Effective mass along ∇x from the ground state's density, in a rectangular lattice with plane group p2gg

In the infinite continuum, H = −∇² + (∇²√ρ)/√ρ has ground state √ρ, where

ρ = 1 − 0.6 C₁ − 0.4 C₂
C₁ = cos x cos y
C₂ = sin 2x sin y

The coordinates are the phases of the reciprocal basis vectors, in which ∇² = ∂x² + 0.75∂y². For small k along ∇x the lowest band is φ|k|². Bound φ = m/m*, which is also a mean-field condensate's superfluid fraction at this density.

Bounds are rounded outwards (lower ones down, upper ones up). Percentages come from the printed numbers.

For periodic u, the state √ρ exp(iκ(x + u)) has energy κ²J, where J = ⟨ρ|∇(x + u)|²⟩ is a mean over the cell. The best u is exact to order κ², so φ = min J. Subdividing the cell proves 0.37 ≤ ρ ≤ 1.63, so φ ≥ 0.37. By Cauchy–Schwarz, any conserved current also gives a lower bound. A uniform one gives φ ≥ 1/⟨1/ρ⟩ ≥ 0.84, and straight streamlines (Leggett) the mean of each line's harmonic mean, φ ≥ 0.85. At fixed x, ρ averages to 1, so no u(x) improves on φ ≤ 1.

Any u has a residual r = ∇·ρ∇(x + u), and correcting it would lower J by exactly ⟨r (−∇·ρ∇)⁻¹ r⟩. Replacing ρ there by its extremes puts the minimum between J − R/0.37 and J − R/1.63, where R = ⟨r (−∇²)⁻¹ r⟩. These eight waves are needed, with −∇²f = tf:

wave | t | mean square
f₁ = sin x cos y | 1.75 | 1/4
f₂ = cos 2x sin y | 4.75 | 1/4
f₃ = sin 2x | 4 | 1/2
f₄ = cos x sin 2y | 4 | 1/4
f₅ = sin 2x cos 2y | 7 | 1/4
f₆ = cos 3x sin 2y | 12 | 1/4
f₇ = sin 4x | 16 | 1/2
f₈ = sin 4x cos 2y | 19 | 1/4

∇x·∇C₁ = −f₁ and ∇x·∇C₂ = 2 f₂. So u = 0 has r = 0.6 f₁ − 0.8 f₂ and R = 0.6²×(1/4)/1.75 + 0.8²×(1/4)/4.75 ≈ 0.08511, giving 0.769 ≤ φ ≤ 0.948, which gains nothing from below. Next vary u in f₁ and f₂.

−∇·(C₁∇f₁) = (1/2) f₃ + (7/8) f₅
−∇·(C₂∇f₁) = (1/8) f₄ − (9/8) f₆
−∇·(C₁∇f₂) = (7/8) f₄ + (15/8) f₆
−∇·(C₂∇f₂) = 2 f₇ − (19/8) f₈

With coefficients c₁ and c₂, J = 1 − 0.3 c₁ + 0.4 c₂ + 0.4375 c₁² + 1.1875 c₂². Near its minimum, u = 0.34 f₁ − 0.17 f₂ has J ≈ 0.9149 and
r = 0.005 f₁ + 0.0075 f₂ + 0.102 f₃ − 0.07225 f₄ + 0.1785 f₅ − 0.34425 f₆ − 0.136 f₇ + 0.1615 f₈.
Then R ≈ 0.00616 (its largest parts being 40% from f₆, 21% from f₃ and 18% from f₅), so 0.898 ≤ φ ≤ 0.912. The best u has the symmetry of ∇x·∇ρ, and all such waves up to a cutoff give:

symmetrized waves in u | J ≤ | φ ≥ | φ ≤ | width/(1 − φ) | time
5 with t ≤ 4.75 | 0.914 | 0.900 | 0.911 | 12% | 0.9 ms
11 with t ≤ 12 | 0.9090 | 0.9054 | 0.9082 | 3.0% | 0.7 ms
27 with t ≤ 28 | 0.90753 | 0.90714 | 0.90745 | 0.33% | 1 ms
61 with t ≤ 64.75 | 0.9073547 | 0.9073465 | 0.9073528 | 0.0068% | 5 ms
136 with t ≤ 148 | 0.90735079 | 0.90735076 | 0.90735079 | 3.2×10⁻⁵% | 2 ms

So 1.10210958 ≤ m*/m ≤ 1.10210962. Second order in ρ − 1 gives 1 − 0.08511, which is provably too high, by about 8.1% of 1 − φ. Along ∇y, φ lies in [0.9502, 0.9503], so that direction is lighter.

Changing the modulation gives:

ρ | second order | certified φ
1 − 0.3 C₁ − 0.2 C₂ | 0.9787 | [0.9783, 0.9784]
1 − 0.4 C₂ | 0.9663 | [0.9653, 0.9654]
1 − 0.6 C₁ | 0.9486 | [0.9457, 0.9458]